Particular solutions in a convex quadrilateral

The vertices are A(0, 0), B(3, 0), C(1, 2) and D(0, 1), anticlockwise. Enclose the lowest eigenvalues of the continuum −∇² with hard walls.

Bounds are rounded outwards (lower ones down, upper ones up), and the relative error ε is rounded up.

In polar coordinates about a corner, with θ = 0 on the next side and continuous across the polygon, write [ν] = J_ν(2.52r) sin νθ. If ν is a multiple of 180°/angle, this vanishes on both adjacent sides. The sum u of the terms below solves −∇²u = 2.52²u exactly, and is fitted to be small on the walls. Every fit starts from an accurate finite-element estimate of the level.

corner | angle | terms | r, θ at (1, 0.8) | value there
A | 90° | 0.02[2] + 0.01[4] + 0.01[6] | 1.281, 38.7° | 0.0100
B | 45° | 0.04[4] | 2.154, 23.2° | 0.0159
C | 90° | −0.1[2] + 0.17[4] − 0.35[6] | 1.200, 45.0° | −0.0445
D | 135° | 1.51[4/3] − 0.98[8/3] − 1.78[4] + 0.33[16/3] | 1.020, 78.7° | 1.0189

side | u at its midpoint, corner by corner | proved bound on its size along the side
AB | −0.049 + 0.071 = 0.022 | 0.024
BC | 0.002 − 0.017 = −0.015 | 0.023
CD | 0.0022 + 0.0022 = 0.0044 | 0.0057
DA | −0.0005 + 0.0063 = 0.0058 | 0.0093

On the disc of radius 0.8 about (1, 0.8), the angular mean of u is 1.000 J₀(2.52r), whose square integrates to 1.000²π×0.8²(J₀² + J₁²), with J₀ = 0.215 and J₁ = 0.576 at the rim. So ‖u‖ ≥ 0.871. Then ε = (wall maximum)√area/‖u‖ ≤ 0.024√3.5/0.871 ≤ 0.052, and Moler–Payne puts a level between 2.52²/(1 ± ε), in [6.03, 6.70]. It is λ₁, since finite elements prove λ₂ ≥ 13.2. Longer sums, with the wavenumber refitted, give:

terms | relative error ε | lower | upper | time
16 | 0.0024 | 6.362 | 6.393 | 70 ms
24 | 8.0×10⁻⁵ | 6.3765 | 6.3776 | 80 ms
32 | 1.1×10⁻⁶ | 6.377052 | 6.377067 | 0.1 s
40 | 1.1×10⁻⁷ | 6.3770592 | 6.3770607 | 0.1 s

With one corner left out and all 32 terms placed at the others, ε is 0.016 without D (ν = 4/3), 1.8×10⁻⁵ without C (ν = 2), 1.1×10⁻⁶ without A (ν = 2) and 5.4×10⁻⁷ without B (ν = 4).

Higher levels are enclosed in the same way, and numbered by finite-element bounds on their neighbours.

level | the one before ≤ | the next ≥ | ε, 40 terms | enclosure
2 | 6.38 | 16.8 | 2.7×10⁻⁶ | 13.375127 to 13.375200
3 | 13.4 | 22.3 | 4.9×10⁻⁷ | 17.063851 to 17.063869
4 | 17.1 | 28.2 | 4.6×10⁻⁶ | 22.62330 to 22.62352